A one-dimensional cluster A₃B₂ with contact forces

The real line holds three bosons A of mass 1 and two bosons B of mass 2. H = Σpᵢ²/2mᵢ + Σgᵢⱼδ(xᵢ − xⱼ) over ten pairs (ħ = 1), where g(AA) = −2, g(AB) = −4 and g(BB) = −1. Is A₃B₂ stable, and where is the bottom E of its spectrum?

Decimal bounds, including those on the margin of stability, are rounded outwards (lower ones down, upper ones up). Percentages come from the printed bounds.

A pair of reduced mass μ has the cusp exp(−κ|x|), with κ = −μg: κ(AA) = 2 × 1/2 = 1, κ(AB) = 4 × 2/3 = 8/3 and κ(BB) = 1 × 1 = 1. So A₂ is bound at −½ × 1 × 2 = −1, AB is bound at −½ × 8/3 × 4 = −16/3 and B₂ is bound at −½ × 1 × 1 = −1/2.

Hall–Post: the internal kinetic energy is the sum of the pairs' relative ones with weights (mᵢ + mⱼ)/7, and each weight divides that pair's energy. That gives E ≥ −3 × 1/(2/7) − 6 × (16/3)/(3/7) − (1/2)/(4/7) = −2065/24 ≥ −86.0417.

Barta: E is at least the least Hψ/ψ of any positive ψ. The product ψ of the ten cusps cancels every δ, and decays in each gap at the rate a = Σκ of the pairs spanning it. With vᵢ = −∂ᵢ ln ψ/mᵢ, the six orderings up to reflection have
ordering | a | v | Hψ/ψ = −Σ½mv² | probability, rounded to sum to 1
AAABB | 22/3, 38/3, 16, 9 | −22/3, −16/3, −10/3, 7/2, 9/2 | −242/9 − 128/9 − 50/9 − 49/4 − 81/4 = −475/6 | 0.1311
AABAB | 22/3, 38/3, 11, 9 | −22/3, −16/3, 5/6, 2, 9/2 | −242/9 − 128/9 − 25/36 − 2 − 81/4 = −1153/18 | 0.1908
AABBA | 22/3, 38/3, 11, 22/3 | −22/3, −16/3, 5/6, 11/6, 22/3 | −242/9 − 128/9 − 25/36 − 121/36 − 242/9 = −1297/18 | 0.2341
ABAAB | 22/3, 11, 11, 9 | −22/3, −11/6, 0, 2, 9/2 | −242/9 − 121/36 − 2 − 81/4 = −105/2 | 0.2197
ABABA | 22/3, 11, 11, 22/3 | −22/3, −11/6, 0, 11/6, 22/3 | −242/9 − 121/36 − 121/36 − 242/9 = −121/2 | 0.1348
BAAAB | 9, 11, 11, 9 | −9/2, −2, 0, 2, 9/2 | −81/4 − 2 − 2 − 81/4 = −89/2 | 0.0895
The least value, in AAABB, proves E ≥ −475/6 ≥ −79.1667. The probabilities go as 1/Πa, halved for ABABA and BAAAB with no separate mirror image, and averaging with their unrounded values gives E ≤ −63.1425.

The v need not be a gradient. Squaring ∂ᵢ + mᵢvᵢ proves E ≥ −max Σ½mv² whenever the separation speeds of two neighbours, before and after their exchange, add up to at least −2g: 4 for AA, 8 for AB and 2 for BB. The optimum rounds to this, with v reversed and negated in mirror images.
ordering | v | Σ½mv²
AAABB | −6.77, −4.77, −2.77, 3.07, 4.07 | 64.11915
AABAB | −7.05, −5.05, 0.05, 2.21, 4.89 | 63.95915
AABBA | −6.92, −4.92, 0.7, 1.7, 7.02 | 64.0666
ABAAB | −7.28, −2.76, 0.14, 2.14, 5.26 | 64.084
ABABA | −7.26, −2.38, 0, 2.38, 7.26 | 64.0364
BAAAB | −5.48, −2, 0, 2, 5.48 | 64.0608
In AABBA, for instance, AA has 2 × 2 = 4, AB has 5.62 + 2.38 = 8 with ABABA, BB has 2 × 1 = 2 and BA has 5.32 + 2.68 = 8 with AABAB. Hence E ≥ −64.11915.

For an upper bound, let the rate in a gap depend freely on the two groups that it separates: a = 7.1 for A–A₂B₂, 9.6 for B–A₃B, 12.2 for A₂–AB₂, 11.6 for AB–A₂B and 15.3 for B₂–A₃.
ordering | probability | v | Σ½mv² | contacts Σga
AAABB | 0.1441 | −7.1, −5.1, −3.1, 2.85, 4.8 | 74.18 | −14.2 − 24.4 − 61.2 − 9.6 = −109.4
AABAB | 0.1900 | −7.1, −5.1, 0.3, 2, 4.8 | 63.34 | −14.2 − 48.8 − 46.4 − 38.4 = −147.8
AABBA | 0.2570 | −7.1, −5.1, 0.3, 2.25, 7.1 | 68.57 | −14.2 − 48.8 − 11.6 − 28.4 = −103
ABAAB | 0.1999 | −7.1, −2.25, 0, 2, 4.8 | 55.31 | −28.4 − 46.4 − 23.2 − 38.4 = −136.4
ABABA | 0.1351 | −7.1, −2.25, 0, 2.25, 7.1 | 60.54 | −28.4 − 46.4 − 46.4 − 28.4 = −149.6
BAAAB | 0.0739 | −4.8, −2, 0, 2, 4.8 | 50.08 | −38.4 − 23.2 − 23.2 − 38.4 = −123.2
The unrounded entries give E ≤ −63.6215, and sums of 3, 8 and 24 such functions, with identical particles told apart and then symmetrized, give −63.6696, −63.7919 and −63.8042 (2.8 s).

Against E ≤ −63.8042, relative gaps are 35% for Hall–Post, 24% for Barta and 0.39% for the unrounded v, whose bound is −64.0532 (10 ms). Uncertified, the optimum's multipliers (and the trial state) give probability 0.269 (0.257) to AABBA, 0.193 (0.195) to AABAB and 0.183 (0.194) to ABAAB, the trial state's three likeliest orderings, while ⟨δ⟩ is 3.36 (3.35) for AA, 4.33 (4.30) for AB and 4.13 (4.27) for BB.

The same bound on the fragments gives thresholds of at least −35.1200 for A + A₂B₂, at least −28.4588 for B + A₃B, at least −19.8210 for AB + A₂B, at least −15.1450 for A₂ + AB₂ and −9/2 for B₂ + A₃. So A₃B₂ is stable, by at least 28.6842, or about 45% of |E|.